Bounds on ground-state correlations in the depleted Kondo model on the chain at n = 1

Spin-½ electrons move on an infinite one-dimensional lattice with sites A and B in each cell. Each site i of kind A also has a localized spin ½, labelled i′. Each cell's bonds, with the far end's cell offset in brackets, are A–B, B–A(1). Each site has two bonds.

  H = −Σ_bonds t T_ij + Σ_sites J_K S_i·S_i′,

with T_ij = Σ_σ (c†_iσ c_jσ + h.c.), q_i = n_i − 1 and S_i the spin at i. Here t = 1; J_K = 0.5 on A; J_K = 0 on B. There is n = 1 electron per site, and e is the ground-state energy per site. What can be proved about ⟨S(A0)·S(A0′)⟩ and ⟨q(A0)²⟩ and about other local means, in any ground state averaged over the translations and point symmetries of H? Sites are named by position, so B1 is site B of cell 1.

Bounds and proved ranges are rounded outwards (lower ends down, upper ends up). Percentages and ratios come from the printed numbers.

Averaging also over spin rotations and the particle–hole symmetry changes none of the means bounded here. The state's expectation values (moments) have the given density, and obey four more kinds of constraint. Minimizing and maximizing a mean over all symmetric moments that do so is a semidefinite program, whose dual certifies the range.

Positivity: ⟨O†O⟩ ≥ 0 for every O on one bond, and for all linear combinations of the following. Operators are taken from windows: those of radius 0 to 5, counted in bonds, around the site B0 hold 1, 3, 5, 7, 9 and 11 sites. The largest supplies c_i; {b_i, S_i′ c_i}. That of radius 4 supplies S_i; {n_i, n_i², S_i S_i′}; c_i c_i; c†_i c_j; c_i c_j; q_i c_j; S_i c_j; c†_i c_j c_j; S_i S_j. Here a pair i, j is a bond; b_iσ = (2n_i,−σ − 1)c_iσ. Adjoints and all spin components are included, and an index may be primed. Positivity is also imposed for all O on the sites A0 B0 A1 and B0 A1 B1. These involve 820 moments and give e ≥ −1.2950.

Energy: a ground state lies below every trial state. Uncorrelated sites, filled at random so as to minimize just the on-site terms, have energy −0.1875. A Fermi sea among frozen local spins (a net spin of 0.25 per site) gives e ≤ −1.2765. Matrix-product states of bond dimension 16, 40 and 100 give e ≤ −1.2777, −1.2813 and −1.2818, the last with Sᶻ = 1/2 per cell. So the moments' energy is held below −1.2818.

Stationarity: ⟨[H, O]⟩ = 0 for every number-conserving O. A search among O of low degree gave 18 independent equations with no new moments.

Stability: the state is a ground state of H − μN for some chemical potential μ, so ⟨O†[H − μN, O]⟩ ≥ 0. This is imposed for linear combinations of one-site operators from the window of radius 4. Particle–hole symmetry allows μ = 0, so they may add or remove particles. For Hermitian O it is the sum rule ⟨[O, [H, O]]⟩ ≥ 0:
  O = q(A0) gives 2⟨T(A0,B0)⟩ ≥ 0;
  O = Sᶻ(A0) gives −(1/3)⟨S(A0)·S(A0′)⟩ + 0.5⟨T(A0,B0)⟩ ≥ 0.

The table has the proved ranges as constraints are added, and then as some are weakened again.
constraints | ⟨S(A0)·S(A0′)⟩ | ⟨q(A0)²⟩ | seconds
single bonds and energy | −0.542 to 0.206 | 0.112 to 0.884 | 0.1
positivity and energy | −0.154 to 0.021 | 0.407 to 0.576 | 4
+ stationarity | −0.126 to −0.001 | 0.451 to 0.529 | 4
+ stability | −0.124 to −0.036 | 0.455 to 0.528 | 5
all four, with the mean-field ceiling −1.2765 | −0.133 to −0.036 | 0.450 to 0.533 | 5
no energy ceiling | −0.140 to −0.035 | 0.442 to 0.543 | 4
no energy ceiling and no stability | −0.534 to 0.250 | 0.000 to 1.000 | 3
For ⟨S(A0)·S(A0′)⟩, stationarity narrows the range by 29%, and stability then narrows it by 30%. With no ceiling it is 1.2 times as wide, and there stability cuts 87% of the range. For ⟨q(A0)²⟩, stationarity narrows the range by 54%, and stability then narrows it by 6.4%. With no ceiling it is 1.4 times as wide, and there stability cuts 90% of the range.

With all constraints, and P_ij = c†_i↑ c†_i↓ c_j↓ c_j↑ + h.c., the proved ranges are these, beside uncertified values.
mean | bonds apart | proved range | best trial state | mean field
⟨q(A0)²⟩ | 0 | 0.455 to 0.528 | 0.489 | 0.495
⟨q(B0)²⟩ | 0 | 0.453 to 0.544 | 0.492 | 0.496
⟨T(A0,B0)⟩ | 1 | 1.250 to 1.284 | 1.264 | 1.271
⟨T(A0,B1)⟩ | 3 | −0.472 to −0.372 | −0.410 | −0.419
⟨S(A0)·S(A0′)⟩ | 0 | −0.124 to −0.036 | −0.071 | −0.024
⟨S(A0)·S(B0)⟩ | 1 | −0.184 to −0.129 | −0.154 | −0.154
⟨S(B0)·S(B1)⟩ | 2 | −0.054 to 0.048 | 0.004 | 0.002
⟨S(A0′)·S(A1′)⟩ | 2 | −0.727 to 0.250 | 0.245 | 0.250
⟨S(A0)·S(A1)⟩ | 2 | −0.054 to 0.045 | 0.004 | 0.003
⟨q(A0) q(B0)⟩ | 1 | −0.265 to −0.144 | −0.200 | −0.202
⟨q(A0) q(A1)⟩ | 2 | −0.087 to 0.057 | −0.003 | −0.002
⟨q(B0) q(B1)⟩ | 2 | −0.088 to 0.074 | −0.003 | −0.001
⟨q(A0) q(B1)⟩ | 3 | −0.150 to 0.130 | −0.021 | −0.022
⟨P(A0,B0)⟩ | 1 | 0.153 to 0.247 | 0.200 | 0.202
⟨P(B0,B1)⟩ | 2 | −0.072 to 0.068 | −0.003 | −0.001
⟨P(A0,A1)⟩ | 2 | −0.078 to 0.053 | −0.003 | −0.002

The sign of the spin correlation is antiferromagnetic for ⟨S(A0)·S(A0′)⟩ and ⟨S(A0)·S(B0)⟩, and left open for ⟨S(B0)·S(B1)⟩, ⟨S(A0′)·S(A1′)⟩ and ⟨S(A0)·S(A1)⟩. The ranges exclude the mean-field value of ⟨S(A0)·S(A0′)⟩. The energy itself is known to 1.2% of the 1.0943 gained over the uncorrelated sites: −1.2950 ≤ e ≤ −1.2818.